Three strictly correlated electrons in a dot of 11 squares

In the continuous plane, the density ρ is constant on unit squares, listed with their lowest corners: A (1,0) 0.2, B (1,1) 0.3, C (2,1) 0.3, D (1,2) 0.1, E (2,2) 0.3, F (1,3) 0.2, G (0,4) 0.4, H (1,4) 0.5, J (2,4) 0.2, K (0,5) 0.3, L (0,6) 0.2. Pairs at distance d repel with w = 1/d. V is the least mean repulsion of any plan, a joint distribution of the 3 positions with density ρ.

Bounds on V are rounded outwards (lower ones down, upper ones up). Gaps come from the printed numbers.

With ∫rρ = (4.4, 10.6) and ∫r²ρ = 54.80, the mean d² of a pair is at most (54.80 − 131.72/3) ≈ 10.9, which would need a fixed centre of mass. As w is falling and convex in d², V ≥ 0.908.

A plan on cell centres becomes a continuous one, with the same distances, when all particles slide together across their cells. This one gives V ≤ 1.185:
probability | cells | d² | repulsion, rounded
0.1 | AEG | 5, 17, 8 | 0.44721 + 0.24254 + 0.35355 = 1.04330
0.1 | AEH | 5, 16, 5 | 0.44721 + 0.25000 + 0.44721 = 1.14442
0.2 | BGJ | 10, 10, 4 | 0.31623 + 0.31623 + 0.50000 = 1.13246
0.1 | BHK | 9, 17, 2 | 0.33333 + 0.24254 + 0.70711 = 1.28298
0.1 | CFG | 5, 13, 2 | 0.44721 + 0.27735 + 0.70711 = 1.43167
0.1 | CFK | 5, 20, 5 | 0.44721 + 0.22361 + 0.44721 = 1.11803
0.1 | CHK | 10, 20, 2 | 0.31623 + 0.22361 + 0.70711 = 1.24695
0.1 | DHL | 4, 17, 5 | 0.50000 + 0.24254 + 0.44721 = 1.18975
0.1 | EHL | 5, 20, 5 | 0.44721 + 0.22361 + 0.44721 = 1.11803

For a lower bound, take any plan and round each coordinate up or down at random, independently and without bias, to a mesh of spacing h. That adds a variance of h²/6 on average, so if w″ ≤ κ the repulsion rises by at most κh²/6 for each pair and axis, or κh² in all. Lowering 1/d to (3c² − d²)/(2c³) for d < c makes κ = 2/c³. Whatever the plan, each cell's weight goes equally to its corners, giving node occupations m. So for any potential u on the nodes, the rounded plan costs at least the mesh bound, Σmu + min(repulsion − Σu), minimized over all their configurations. For h = 1 and c = 2.6, with an optimal u rounded:
y = 0, x = 1, 2: m = 0.05, 0.05; u = 0.006, 0.019
y = 1, x = 1, 2, 3: m = 0.125, 0.2, 0.075; u = 0.143, 0.15, 0.094
y = 2, x = 1, 2, 3: m = 0.1, 0.25, 0.15; u = 0.303, 0.317, 0.224
y = 3, x = 1, 2, 3: m = 0.075, 0.15, 0.075; u = 0.391, 0.407, 0.276
y = 4, x = 0, 1, 2, 3: m = 0.1, 0.275, 0.225, 0.05; u = 0.285, 0.417, 0.405, 0.246
y = 5, x = 0, 1, 2, 3: m = 0.175, 0.3, 0.175, 0.05; u = 0.237, 0.338, 0.319, 0.172
y = 6, x = 0, 1: m = 0.125, 0.125; u = 0.118, 0.176
y = 7, x = 0, 1: m = 0.05, 0.05; u = 0, 0.03
Rounded down, Σmu is 0.8025 and the minimum is 0.1995, with particles at (2, 1), (2, 4) and (0, 6).

Finer meshes, with upper bounds from sliding plans across cells of side h (the best of which stands for V in gap/V), give
h | nodes | c | mesh bound | κh², rounded up | V ≥ | V ≤ | gap/V | time
1 | 23 | 2.6 | 1.002 | 0.114 | 0.888 | 1.185 | 27% | 0.03 s
1/2 | 67 | 2.3 | 1.051 | 0.042 | 1.009 | 1.101 | 8.5% | 0.08 s
1/3 | 133 | 2.2 | 1.063 | 0.021 | 1.042 | 1.092 | 4.6% | 0.4 s
1/4 | 221 | 2.1 | 1.0710 | 0.0135 | 1.0575 | 1.0876 | 2.8% | 1 s
1/6 | 463 | 2 | 1.0766 | 0.0070 | 1.0696 | 1.0848 | 1.4% | 10 s

Averages over the finest plan (uncertified):
one electron in | the others' centre | nearest neighbour
A, around (1.5, 0.5) | (1.5, 3.9) | 2.6
B, around (1.5, 1.5) | (1.4, 4.5) | 2.8
C, around (2.5, 1.5) | (1.1, 4.6) | 2.8
D, around (1.5, 2.5) | (1.5, 3.9) | 2.2
E, around (2.5, 2.5) | (1.0, 4.0) | 2.4
F, around (1.5, 3.5) | (1.5, 3.3) | 2.2
G, around (0.5, 4.5) | (2.0, 3.0) | 2.1
H, around (1.5, 4.5) | (1.4, 3.2) | 2.2
J, around (2.5, 4.5) | (1.0, 3.1) | 2.1
K, around (0.5, 5.5) | (1.9, 2.5) | 2.1
L, around (0.5, 6.5) | (1.8, 3.2) | 2.4